Which excitation classes a density-matrix bound needs: phosphaethene (H₂CPH), (8e, 7o)

The model geometry is planar Cs, with these bond lengths in Å: C–P 1.67; C–H1 1.09; C–H2 1.09; P–H3 1.43. Angles: H1–C–P 119°, H2–C–P 125°, H3–P–C 97°. Dihedral: H1–C–P–H3 180°. H is the Coulomb Hamiltonian of 8 electrons in the 7 natural orbitals of a ¹A′ CASSCF/cc-pVDZ solution, with 8 inner orbitals (7 a′, 1 a″) kept full. This finite model is defined by its integrals in double precision, and its lower bounds say nothing about the continuum.

Orbitals (Cs labels; main atomic weights):
1 (a′): on P; P 3s 73%, P 3p 16%
2 (a′): σ(C–H1); H1 1s 39%, C 2p 31%
3 (a′): σ(C–P); C 2p 45%, P 3p 40%
4 (a″): π(C–P); P 3p 50%, C 2p 49%
5 (a″): π*(C–P); C 2p 50%, P 3p 49%
6 (a′): σ*(C–P); P 3p 44%, C 2p 21%, C 2s 20%
7 (a′): σ*(C–H1); H1 1s 53%, C 2p 29%

The determinant Φ with occupations |2222000⟩ lies at −380.3080 hartree. E is H's lowest singlet eigenvalue, in millihartree (mEh) from there, and −E will be called the correlation energy. If operators are sorted by whether each index is filled or empty in Φ, which classes tighten the lower bound?

Energy bounds are rounded outwards (lower ones down, upper ones up). The gaps and percentages that follow come from the printed numbers.

⟨H⟩ is linear in the one- and two-electron density matrices (the moments), so its minimum under conditions that every state obeys is a lower bound, here certified in interval arithmetic. The minimizing moments are called the optimum. With annihilators a, occupations n = a†a and their total N, ⟨B†B⟩ ≥ 0 for any linear combination B of monomials aa (D), a†a† (Q) or a†a (G). For aaa (T1) or a†aa (T2), the three-electron terms cancel in ⟨B†B + BB†⟩ ≥ 0. The moments are spin-invariant, and obey the sum rules ⟨X(N − 8)⟩ = ⟨XS_z⟩ = 0 for X = 1 or a†a.

Full CI (260 ¹A′ functions) gives a state Ψ with the leading weights |2222000⟩ 0.932, |2220200⟩ 0.036, |2211110⟩ 0.011, |2022002⟩ 0.0052, |2202020⟩ 0.0035, |2121101⟩ 0.0021 and occupations 1.996, 1.980, 1.975, 1.910, 0.093, 0.026, 0.020. Ψ proves E ≤ −79.284 and is numerically exact, so a lower bound's gap to that is its own slack. DQG gives E ≥ −85.84 in 0.1 s, a gap of 6.556 mEh, or 8.3% of the correlation energy.

Write o for an annihilator on the filled orbitals 1, 2, 3 and 4, and v for one on the empty 5, 6 and 7. The column Φ has ⟨B†B⟩, or ⟨B†B + BB†⟩, in Φ for a monomial B on distinct spin orbitals. Moments are uncertified. Barring one class of monomials from the B of DQG gives:
class | monomials | Φ | E ≥ without it | factor on the gap
oo (D) | C(8,2) = 28 | 1 | −88.05 | ×1.34
ov (D) | 8×6 = 48 | 0 | −86.10 | ×1.04
vv (D) | C(6,2) = 15 | 0 | −88.05 | ×1.34
o†o† (Q) | C(8,2) = 28 | 0 | −92.63 | ×2.04
o†v† (Q) | 8×6 = 48 | 0 | −87.75 | ×1.29
v†v† (Q) | C(6,2) = 15 | 1 | −91.73 | ×1.90
o†o (G) | 8×8 = 64 | 0 | −102.1 | ×3.48
o†v (G) | 8×6 = 48 | 0 | −318 | ×36.4
v†o (G) | 6×8 = 48 | 1 | −315 | ×36.0
v†v (G) | 6×6 = 36 | 0 | −101.8 | ×3.43

Without oo, the optimum violates D, for example on orbitals 4 [π(C–P)], 5 [π*(C–P)] and 7 [σ*(C–H1)]. Take B₁ = a₄↓a₄↑, B₂ = a₅↓a₅↑ and B₃ = a₇↓a₇↑.
rounded mean of | Ψ | optimum
B₁†B₁ = n₄↑n₄↓ | 0.948 | 0.945
B₂†B₂ = n₅↑n₅↓ | 0.039 | 0.045
B₃†B₃ = n₇↑n₇↓ | 0.008 | 0.009
B₁†B₂ = a†₄↑a†₄↓a₅↓a₅↑ | −0.186 | −0.199
B₁†B₃ = a†₄↑a†₄↓a₇↓a₇↑ | −0.003 | −0.018
B₂†B₃ = a†₅↑a†₅↓a₇↓a₇↑ | 0.002 | −0.012
For B = B₁ + 4B₂ + 3B₃, the last column gives ⟨B†B⟩ = 0.945 + 16×0.045 + 9×0.009 − 8×0.199 − 6×0.018 − 24×0.012 = −0.242, against 0.186 in Ψ.

Without o†o†, the optimum violates Q, for example on orbitals 1 [on P], 4 [π(C–P)] and 5 [π*(C–P)]. Take B₁ = a†₅↑a†₅↓, B₂ = a†₄↑a†₄↓ and B₃ = a†₁↑a†₁↓.
rounded mean of | Ψ | optimum
B₁†B₁ = (1−n₅↑)(1−n₅↓) = 1 − n₅↑ − n₅↓ + n₅↑n₅↓ | 0.946 | 0.937
B₂†B₂ = (1−n₄↑)(1−n₄↓) = 1 − n₄↑ − n₄↓ + n₄↑n₄↓ | 0.037 | 0.047
B₃†B₃ = (1−n₁↑)(1−n₁↓) = 1 − n₁↑ − n₁↓ + n₁↑n₁↓ | 0.001 | 0.002
B₁†B₂ = a₅↓a₅↑a†₄↑a†₄↓ = a†₄↑a†₄↓a₅↓a₅↑ | −0.186 | −0.206
B₁†B₃ = a₅↓a₅↑a†₁↑a†₁↓ = a†₁↑a†₁↓a₅↓a₅↑ | −0.028 | −0.056
B₂†B₃ = a₄↓a₄↑a†₁↑a†₁↓ = a†₁↑a†₁↓a₄↓a₄↑ | 0.006 | −0.008
For B = B₁ + 3B₂ + 3B₃, the last column gives ⟨B†B⟩ = 0.937 + 9×0.047 + 9×0.002 − 6×0.206 − 6×0.056 − 18×0.008 = −0.338, against 0.112 in Ψ.

Without o†v, the optimum violates G, for example on orbitals 3 [σ(C–P)], 4 [π(C–P)], 5 [π*(C–P)] and 6 [σ*(C–P)]. Take B₁ = a†₅↓a₄↓, B₂ = a†₄↑a₅↑ and B₃ = a†₃↑a₆↑.
rounded mean of | Ψ | optimum
B₁†B₁ = n₄↓(1−n₅↓) = n₄↓ − n₄↓n₅↓ | 0.952 | 0.921
B₂†B₂ = (1−n₄↑)n₅↑ = n₅↑ − n₄↑n₅↑ | 0.043 | 0.077
B₃†B₃ = (1−n₃↑)n₆↑ = n₆↑ − n₃↑n₆↑ | 0.010 | 0.074
B₁†B₂ = a†₄↓a₅↓a†₄↑a₅↑ = a†₄↑a†₄↓a₅↓a₅↑ | −0.186 | −0.264
B₁†B₃ = a†₄↓a₅↓a†₃↑a₆↑ = −a†₃↑a†₄↓a₆↑a₅↓ | 0.059 | 0.247
B₂†B₃ = a†₅↑a₄↑a†₃↑a₆↑ = −a†₃↑a†₅↑a₆↑a₄↑ | −0.016 | 0.000
For B = B₁ + 2B₂ − 2B₃, the last column gives ⟨B†B⟩ = 0.921 + 4×0.077 + 4×0.074 − 4×0.264 − 4×0.247 − 8×0.000 = −0.519, against 0.312 in Ψ.

Now add one three-index class to DQG. An eigenvalue is the least value of a condition's mean square over B with coefficients of norm 1, here at the DQG optimum (– if above −10⁻⁵).
class | monomials | Φ | eigenvalue | E ≥ | gap closed
ooo (T1) | C(8,3) = 56 | 1 | – | −85.84 | 0%
oov (T1) | C(8,2)×6 = 168 | 0 | −0.0040 | −83.44 | 37%
ovv (T1) | 8×C(6,2) = 120 | 0 | −0.0031 | −84.80 | 16%
vvv (T1) | C(6,3) = 20 | 1 | – | −85.84 | 0%
o†oo (T2) | 8×C(8,2) = 224 | 0 | −0.00086 | −85.69 | 2.3%
o†ov (T2) | 8×8×6 = 384 | 0 | −0.0038 | −83.53 | 35%
o†vv (T2) | 8×C(6,2) = 120 | 1 | – | −85.84 | 0%
v†oo (T2) | 6×C(8,2) = 168 | 1 | – | −85.84 | 0%
v†ov (T2) | 6×8×6 = 288 | 0 | −0.0038 | −84.13 | 26%
v†vv (T2) | 6×C(6,2) = 90 | 0 | −0.00064 | −85.83 | 0.2%

Within oov, the DQG optimum violates T1, for example on orbitals 2 [σ(C–H1)], 3 [σ(C–P)], 6 [σ*(C–P)] and 7 [σ*(C–H1)]. Take B₁ = a₆↑a₃↓a₃↑ and B₂ = a₇↓a₃↑a₂↑ (braces are anticommutators).
rounded mean of | Ψ | DQG
{B₁†, B₁} = n₃↑n₃↓n₆↑ + (1−n₃↑)(1−n₃↓)(1−n₆↑) = 1 − n₃↑ − n₃↓ − n₆↑ + n₃↑n₃↓ + n₃↑n₆↑ + n₃↓n₆↑ | 0.0028 | 0.0017
{B₂†, B₂} = n₂↑n₃↑n₇↓ + (1−n₂↑)(1−n₃↑)(1−n₇↓) | 0.0014 | −0.0002
{B₁†, B₂} = −[n₃↑ + (1−n₃↑)]a†₃↓a†₆↑a₇↓a₂↑ = −a†₃↓a†₆↑a₇↓a₂↑ | −0.0006 | −0.0018
The last column's −0.0002 for B₂ is already impossible, and the cross term makes it worse. For B = B₁ + B₂, ⟨B†B + BB†⟩ = 0.0017 − 0.0002 − 2×0.0018 = −0.0021, against 0.0030 in Ψ. Alone, this 2×2 block gives E ≥ −85.78, closing 0.9% of the gap.

Two classes in the same B also bring their cross terms. The best six of the 21 pairs within T1 or T2:
pair | their separate shares | E ≥ | gap closed
o†oo with v†ov | 2.3% and 26% | −81.84 | 61%
o†ov with v†vv | 35% and 0.2% | −82.08 | 57%
o†ov with v†ov | 35% and 26% | −82.37 | 53%
oov with ovv | 37% and 16% | −82.37 | 53%
o†ov with v†oo | 35% and 0% | −82.77 | 47%
ooo with ovv | 0% and 16% | −82.90 | 45%

Across o†oo and v†ov, the DQG optimum violates T2, for example on orbitals 2 [σ(C–H1)], 3 [σ(C–P)], 6 [σ*(C–P)] and 7 [σ*(C–H1)]. Take B₁ = a†₆↓a₇↑a₂↑ and B₂ = a†₂↓a₃↑a₂↑.
rounded mean of | Ψ | DQG
{B₁†, B₁} = n₂↑(1−n₆↓)n₇↑ + (1−n₂↑)n₆↓(1−n₇↑) = n₆↓ − n₂↑n₆↓ + n₂↑n₇↑ − n₆↓n₇↑ | 0.0022 | 0.0019
{B₂†, B₂} = n₂↑(1−n₂↓)n₃↑ + (1−n₂↑)n₂↓(1−n₃↑) | 0.0020 | 0.0002
{B₁†, B₂} = [n₂↑ + (1−n₂↑)]a†₂↓a†₇↑a₆↓a₃↑ = a†₂↓a†₇↑a₆↓a₃↑ | 0.0006 | 0.0018
In the last column the cross term's size exceeds the Cauchy–Schwarz limit √(0.0019×0.0002) = 0.0006. For B = B₁ − B₂, ⟨B†B + BB†⟩ = 0.0019 + 0.0002 − 2×0.0018 = −0.0015, against 0.0030 in Ψ. Alone, this 2×2 block gives E ≥ −85.82, closing 0.3% of the gap.

Across o†ov and v†vv, the DQG optimum violates T2, for example on orbitals 2 [σ(C–H1)], 3 [σ(C–P)], 6 [σ*(C–P)] and 7 [σ*(C–H1)]. Take B₁ = a†₂↓a₇↑a₃↓ and B₂ = a†₇↓a₇↑a₆↓.
rounded mean of | Ψ | DQG
{B₁†, B₁} = (1−n₂↓)n₃↓n₇↑ + n₂↓(1−n₃↓)(1−n₇↑) = n₂↓ − n₂↓n₃↓ − n₂↓n₇↑ + n₃↓n₇↑ | 0.0174 | 0.0153
{B₂†, B₂} = n₆↓n₇↑(1−n₇↓) + (1−n₆↓)(1−n₇↑)n₇↓ | 0.0026 | 0.0016
{B₁†, B₂} = [n₇↑ + (1−n₇↑)]a†₃↓a†₇↓a₆↓a₂↓ = a†₃↓a†₇↓a₆↓a₂↓ | −0.0046 | −0.0057
In the last column the cross term's size exceeds the Cauchy–Schwarz limit √(0.0153×0.0016) = 0.0049. For B = B₁ + 3B₂, ⟨B†B + BB†⟩ = 0.0153 + 9×0.0016 − 6×0.0057 = −0.0045, against 0.0132 in Ψ. Alone, this 2×2 block gains next to nothing.

From the best pair, classes are added according to the eigenvalue that they expose at the last optimum.
added | eigenvalue | spin-adapted operators | E ≥ | gap over −E | DQG gap closed | seconds
o†oo, v†ov | −0.0049 | 196 | −81.84 | 3.2% | 61% | 0.2
o†ov | −0.0019 | 340 | −81.174 | 2.4% | 71% | 0.6
o†vv | −0.00092 | 388 | −80.307 | 1.3% | 84% | 0.8
v†oo | −0.00049 | 454 | −79.892 | 0.77% | 91% | 1
v†vv | −0.00026 | 490 | −79.518 | 0.30% | 96% | 1.2
ooo, oov, ovv, vvv | not calculated | 637 | −79.518 | 0.30% | 96% | 1.4

With 31% of the operators, o†oo and v†ov bring 63% of what all of T1 and T2 bring.